Certifying the spin gap of a C₁₁H₁₁ anion with one square in the Hubbard model

The neutral parent is C₁₁H₁₁, with the SMILES [CH2]C(=C)C(C=C)=CC1=CC=C1. Its 11 carbons, numbered in that order, have one π orbital each, and the 11 bonds are 1–2–3, 4–5–6, 7–8–9–10–11, 2–4, 4–7 and 8–11. The Hamiltonian is H = −t Σ hᵢⱼ + U Σ nᵢ↑nᵢ↓, where hᵢⱼ = Σσ (c†ᵢσ cⱼσ + h.c.) hops along a bond. Here t = 1 and U = 6, so energies are in units of t.

For 12 π electrons in this finite lattice model, E(S) is the lowest energy with total spin S. Which spin lies lowest, and by how much?

Bounds are rounded outwards (lower ones down, upper ones up). Gaps and ratios come from the rounded numbers.

The Hückel levels are ±2.2599, ±1.9462, ±1.2140, ±0.7946 and 0 (three times), so 12 free electrons leave an open shell, with four in the three orbitals at 0. That level is spanned by |1⟩ − |3⟩, |1⟩ − |4⟩ + |6⟩ + |8⟩ − |10⟩ and |9⟩ − |11⟩. The table has the first four of the six possible spins.

S | multiplets | free electrons | E(S) ≤ (Lanczos vector)
0 | 60,984 | −12.43 | 0.2158
1 | 98,010 | −12.43 | 0.1747
2 | 45,375 | −11.63 | 0.5692
3 | 8,470 | −9.63 | 1.2486

The trial states suggest Δ = E(0) − E(1) ≈ 0.0411, but a positive lower bound on Δ needs a lower bound on E(0) above 0.1747. We minimize ⟨H⟩ over moments for which ⟨A†B⟩ is a positive semidefinite matrix, and verify the dual solution in interval arithmetic. The sector enters as ⟨A†Z⟩ = 0 for Z = Σnᵢ − 12 and the total Sᶻ − S and S⁺, which annihilate a multiplet's top state. Moments are averaged over the four permutations of the atoms that preserve H. Rung 0 draws A and B from 1, cᵢσ, nᵢ, nᵢ↑nᵢ↓, cᵢ↑cᵢ↓ and the spins Sᵢ, and each later rung adds a family, all together with adjoints, spin-rotated images and i ↔ j.

rung | added | moments | seconds | E(0) ≥ | E(1) ≥ | Δ ≥ | Δ ≤
0 | – | 282 and 515 | 1.3 | −6.4294 | −6.4294 | −6.6041 | 6.6452
1 | nᵢ↓cᵢ↑ on the 11 atoms | 394 and 739 | 1.6 | −1.4876 | −1.3541 | −1.6623 | 1.5699
2 | Sᶻᵢcⱼ↑ + S⁻ᵢcⱼ↓ on the 11 bonds | 747 and 1472 | 6.4 | −0.6425 | −0.5227 | −0.8172 | 0.7385
3 | Sᶻᵢcₖ↑ + S⁻ᵢcₖ↓ on the 12 pairs i, k two bonds apart | 1357 and 2832 | 28 | −0.3256 | −0.2840 | −0.5003 | 0.4998
4 | c†ᵢσ cⱼσ′ and cᵢσ cⱼσ′ on the 11 bonds | 1684 and 3699 | 52 | −0.3086 | −0.2623 | −0.4833 | 0.4781
5 | Sᵢ×Sⱼ on the 11 bonds | 1756 and 3986 | 61 | −0.3081 | −0.2590 | −0.4828 | 0.4748

No rung proves Δ > 0: the last leaves 0.5239 between the bounds on E(0), which is 13 times the expected gap. The differences of each rung's two lower bounds, −0.1335, −0.1198, −0.0416, −0.0463 and −0.0491 from rung 1 on, are only estimates, and rungs 1, 2, 3, 4 and 5 have the sign opposite to the trial states'.

Fixing Sᶻ = 0 alone could never prove this order, since the triplet has such a component too. At rung 2 the bound with no condition on the spin is −0.6445, against −0.6425 for S = 0.

Some uncertified moments at rung 5, beside the symmetry-averaged trial states', are:

moment | S = 0, optimum | S = 0, trial | S = 1, optimum | S = 1, trial
⟨Sᶻ₁⟩ | 0.000 | 0.000 | 0.258 | 0.335
⟨Sᶻ₂⟩ | 0.000 | 0.000 | −0.068 | −0.111
⟨Sᶻ₄⟩ | 0.000 | 0.000 | 0.044 | 0.040
⟨Sᶻ₅⟩ | 0.000 | 0.000 | −0.015 | −0.027
⟨Sᶻ₆⟩ | 0.000 | 0.000 | 0.079 | 0.054
⟨Sᶻ₇⟩ | 0.000 | 0.000 | 0.034 | 0.099
⟨Sᶻ₈⟩ | 0.000 | 0.000 | −0.003 | −0.105
⟨Sᶻ₉⟩ | 0.000 | 0.000 | 0.207 | 0.262
⟨h₁₂⟩ | 0.828 | 0.803 | 0.814 | 0.793
⟨h₂₄⟩ | 0.762 | 0.669 | 0.771 | 0.734
⟨h₄₅⟩ | 0.808 | 0.756 | 0.808 | 0.713
⟨h₄₇⟩ | 0.877 | 0.885 | 0.864 | 0.906
⟨h₅₆⟩ | 1.006 | 1.054 | 1.000 | 1.070
⟨h₇₈⟩ | 0.934 | 0.969 | 0.937 | 0.923
⟨h₈₉⟩ | 0.675 | 0.601 | 0.674 | 0.629
⟨h₉,₁₀⟩ | 0.765 | 0.752 | 0.759 | 0.736
electrons per orbital at −1.2140 | 1.720 | 1.656 | 1.710 | 1.669
electrons per orbital at −0.7946 | 1.700 | 1.646 | 1.703 | 1.659
electrons per orbital at 0.0000 | 1.133 | 1.212 | 1.124 | 1.186
electrons per orbital at 0.7946 | 0.534 | 0.495 | 0.551 | 0.548

For other values of U the first rungs give these lower bounds on Δ.

U | E(1) ≤ | E(0) ≤ | difference | rung 1 | rung 2
1 | −9.574 | −9.574 | 0.000 | −0.432 | −0.179
2 | −7.091 | −7.085 | 0.006 | −0.815 | −0.372
4 | −3.044 | −3.018 | 0.026 | −1.370 | −0.672
8 | 2.939 | 2.984 | 0.045 | −1.815 | −0.879
16 | 12.292 | 12.326 | 0.034 | −2.008 | −0.927